Certifying the spin gap of an acyclic C₁₂H₁₄ non-Kekulé diradical in the extended Hubbard model

The molecule is C₁₂H₁₄, with the SMILES [CH2]C=CC(C=CC([CH2])=C)=CC=C. Its 12 carbons, numbered in that order, have one π orbital each, and the 11 bonds are 1–2–…–8, 10–11–12, 4–10 and 7–9. The Hamiltonian is H = −t Σ hᵢⱼ + U Σ nᵢ↑nᵢ↓ + V Σ (nᵢ − 1)(nⱼ − 1), where hᵢⱼ = Σσ (c†ᵢσ cⱼσ + h.c.) hops along a bond. Here t = 1, U = 3 and V = 1 on the bonds, so energies are in units of t.

For 12 π electrons in this finite lattice model, E(S) is the lowest energy with total spin S. Which spin lies lowest, and by how much?

Bounds are rounded outwards (lower ones down, upper ones up). Gaps and ratios come from the rounded numbers.

The Hückel levels are ±2.107, ±1.772, ±1.414, ±1.086, ±0.493 and 0 (twice), so 12 free electrons leave an open shell, with two in the two orbitals at 0. That level is spanned by |8⟩ − |9⟩ and |1⟩ − |3⟩ + |10⟩ − |12⟩, which share no atom. Atoms 1, 3, 5, 7, 10 and 12 form one sublattice, against six in the other, so Ovchinnikov's rule suggests S = 0. The table has the first four of the seven possible spins.

S | multiplets | free electrons | E(S) ≤ (Lanczos vector)
0 | 226,512 | −13.74 | −8.9020
1 | 382,239 | −13.74 | −8.8805
2 | 196,625 | −12.76 | −8.2473
3 | 44,044 | −10.59 | −6.7223

The trial states suggest Δ = E(1) − E(0) ≈ 0.0215, but a positive lower bound on Δ needs a lower bound on E(1) above −8.9020. We minimize ⟨H⟩ over moments for which ⟨A†B⟩ is a positive semidefinite matrix, and verify the dual solution in interval arithmetic. The sector enters as ⟨A†Z⟩ = 0 for Z = Σnᵢ − 12 and the total Sᶻ − S and S⁺, which annihilate a multiplet's top state. Moments are averaged over particle–hole conjugation and the four permutations of the atoms that preserve H. Rung 0 draws A and B from 1, cᵢσ, nᵢ, nᵢ↑nᵢ↓, cᵢ↑cᵢ↓ and the spins Sᵢ, and each later rung adds a family, all together with adjoints, spin-rotated images and i ↔ j.

rung | added | moments | seconds | E(0) ≥ | E(1) ≥ | Δ ≥ | Δ ≤
0 | – | 166 and 292 | 0.2 | −13.7442 | −13.7442 | −4.8422 | 4.8637
1 | nᵢ↓cᵢ↑ on the 12 atoms | 214 and 393 | 0.3 | −11.4462 | −11.2585 | −2.3565 | 2.5657
2 | c†c and cc on all 66 pairs (the D, Q and G conditions) | 1337 and 3427 | 51 | −9.1404 | −9.0544 | −0.1524 | 0.2599
3 | Sᶻᵢcⱼ↑ + S⁻ᵢcⱼ↓ on the 11 bonds | 1441 and 3631 | 59 | −9.1110 | −9.0461 | −0.1441 | 0.2305
4 | nᵢcⱼ↑ on the 11 bonds | 1621 and 4001 | 66 | −9.0760 | −9.0244 | −0.1224 | 0.1955

No rung proves Δ > 0: the last leaves 0.1439 between the bounds on E(1), which is 6.7 times the expected gap. The differences of each rung's two lower bounds, 0.1877, 0.0860, 0.0649 and 0.0516 from rung 1 on, are only estimates. At rung 1, a rotation-invariant mixture with only ⟨S²⟩ ≥ 2 has 214 moments and gives E(1) ≥ −11.4462, a loss of 0.1877. Keeping Sᶻ = 1 but dropping the condition on S⁺ gives −11.2585, with no loss at these digits.

Some uncertified moments at rung 4, beside the symmetry-averaged trial states', are:

moment | S = 0, optimum | S = 0, trial | S = 1, optimum | S = 1, trial
⟨Sᶻ₁⟩ | 0.000 | 0.000 | 0.170 | 0.167
⟨Sᶻ₂⟩ | 0.000 | 0.000 | −0.054 | −0.060
⟨Sᶻ₃⟩ | 0.000 | 0.000 | 0.159 | 0.174
⟨Sᶻ₄⟩ | 0.000 | 0.000 | −0.046 | −0.055
⟨Sᶻ₅⟩ | 0.000 | 0.000 | −0.005 | −0.007
⟨Sᶻ₆⟩ | 0.000 | 0.000 | 0.005 | −0.001
⟨Sᶻ₇⟩ | 0.000 | 0.000 | −0.066 | −0.070
⟨Sᶻ₈⟩ | 0.000 | 0.000 | 0.280 | 0.287
⟨h₁₂⟩ | 1.436 | 1.482 | 1.434 | 1.483
⟨h₂₃⟩ | 1.034 | 0.999 | 1.033 | 0.997
⟨h₃₄⟩ | 1.092 | 1.099 | 1.085 | 1.109
⟨h₄₅⟩ | 0.825 | 0.792 | 0.817 | 0.757
⟨h₅₆⟩ | 1.492 | 1.527 | 1.495 | 1.552
⟨h₆₇⟩ | 0.784 | 0.740 | 0.758 | 0.706
⟨h₇₈⟩ | 1.163 | 1.176 | 1.163 | 1.185
electrons per orbital at −1.086 | 1.879 | 1.884 | 1.877 | 1.879
electrons per orbital at −0.493 | 1.781 | 1.775 | 1.769 | 1.792
electrons per orbital at 0.000 | 1.000 | 1.000 | 1.000 | 1.000
electrons per orbital at 0.493 | 0.219 | 0.225 | 0.231 | 0.209

For other values of V the first rungs give these lower bounds on Δ.

V | E(0) ≤ | E(1) ≤ | difference | rung 1 | rung 2
0 | −7.490 | −7.466 | 0.024 | −0.734 | −0.229
0.375 | −7.966 | −7.942 | 0.024 | −1.232 | −0.188
0.75 | −8.502 | −8.479 | 0.023 | −1.856 | −0.167
1.5 | −9.844 | −9.827 | 0.017 | −3.635 | −0.160
3 | −18.681 | −16.262 | 2.419 | −4.658 | 1.164